Is there a gap in a qutrit chain with the moves 01 ↔ 10 and 11 ↔ 20?

Each site of an infinite chain has the states |0⟩, |1⟩, |2⟩, and H = Σhᵢ, where hᵢ acts on 2 consecutive sites as 2P₁ + 2P₂ + P₃, with orthogonal projectors on
P₁: |01⟩ − 2|10⟩
P₂: |11⟩ − 3|20⟩
P₃: the span of |02⟩, |22⟩
Bound Δ, the infimum of the positive spectrum over all finite defects and domain walls between zero-energy states.

All bounds are rounded outwards (lower ones down, upper ones up). The percentage width comes from the printed bounds, as does the percentage after “at least”, which is rounded down.

The moves conserve the count N(1) + 2N(2). Up to period 3, the repeating patterns on which no term acts are 0 and 12.

Upper bounds. H maps a finite defect in such patterns only to other shapes and positions of it, and any positive level among these is at least Δ (z is the Bloch phase per step, tried at ±1). A search of hundreds of defects for low levels gave these examples:
- …000 21 1212… and …000 220 2121… form a closed class, which stays in place. On it 5H = [[6,−3], [−3,24]]. Here the lowest level is (15 − 3√10)/5 ≤ 1.103.
- …000 1 000… only hops, in steps of 1. On it 5H = 10 − 4z − 4z⁻¹. At z = 1 this is 2/5.
- …2121 1212… and …1212 20 2121… form a closed class, which stays in place. On it 5H = [[1,−3], [−3,19]]. Here the lowest level is (10 − 3√10)/5 ≤ 0.1027.

On 3 sites, h₁+h₂ splits the strings on which it acts into connected classes:
001 010 100: [[2,−4,0], [−4,10,−4], [0,−4,8]]/5, eigenvalues 0, 6/5, 14/5
002 (and 3 more with this spectrum): 1
011 020 101 110 200: [[3,−3,−4,0,0], [−3,14,0,0,0], [−4,0,10,−4,0], [0,0,−4,9,−3], [0,0,0,−3,9]]/5, characteristic polynomial 625x⁵ − 5625x⁴ + 18225x³ − 25000x² + 12396x − 576, eigenvalues 0.0516, 1.02, 1.99, 2.84, …
012 102: [[2,−4], [−4,13]]/5, characteristic polynomial 5x² − 15x + 2, eigenvalues (15 − √185)/10, (15 + √185)/10
022 (and 1 more with this spectrum): 2
111 120 201 210: [[2,−3,−3,0], [−3,9,0,0], [−3,0,11,−4], [0,0,−4,8]]/5, characteristic polynomial x(x − 2)(25x² − 100x + 81), eigenvalues 0, (10 − √19)/5, 2, (10 + √19)/5
112 202 (and 1 more with this spectrum): [[1,−3], [−3,14]]/5, characteristic polynomial 5x² − 15x + 1, eigenvalues (15 − √205)/10, (15 + √205)/10

Lower bounds. Let εₘ be the least nonzero level of m consecutive terms with open ends. Terms more than 1 apart commute, so their products are ≥ 0, and ‖h‖ ≤ 2. Squaring the block and adding its translates, as Knabe did, then gives Δ ≥ (mεₘ − 2)/(m − 1), which no length below makes positive. More flexibly, a semidefinite program makes Σᵢⱼhᵢhⱼ/(m − |i − j|) − γΣhᵢ/m + Y⊗1 − 1⊗Y ≥ 0 on the block, where Y acts on the excited states of m − 1 terms, within each class of strings that they connect. Over all translates Y cancels and only distant products are missing, so H² ≥ γH and Δ ≥ γ.
m | largest matrix | εₘ ≥ | in the class of | unknowns in Y | γ | seconds
2 | 5 | 0.0516 | 011 | 4 | fails (≈ −1.3) | 0.03
3 | 12 | 0.00710 | 1111 | 39 | fails (≈ −0.17) | 0.07
4 | 30 | 0.0155 | 11111 | 251 | 0.0317 | 0.4
5 | 76 | 0.0236 | 111111 | 1551 | 0.0641 | 3
6 | 196 | 0.0317 | 1111111 | – | not run | 0.3

What mattered at m = 5. Each version of that inequality is limited by a worst block state (uncertified), whose products at distance 0, 1, … add up to about the best γ, in units of its energy. With Y = 0 it has <1, 1, 5, 61, 33% of its energy on successive terms, whereas Y forces equal shares.
version | % of its energy in the leading parts of h | products by distance | γ
Y = 0 | P₃: 62, P₂: 36, P₁: 2 | 1.382, −1.658, ≈0, ≈0, ≈0 | none
no products beyond distance 1 | P₃: 63, P₂: 37 | 1.373, −1.835 | none
full | P₃: 70, P₂: 25, P₁: 5 | 1.3030, −1.5972, 0.3045, 0.0422, 0.0116 | 0.0641

So 0.0641 ≤ Δ ≤ 0.1027, a width of 38% of the upper bound. The level ε₆ ≤ 0.0318, with 4, 21, 26, 26, 20, 3% of its energy on successive terms, lies at least 50% below Δ: the ends put it inside the bulk gap.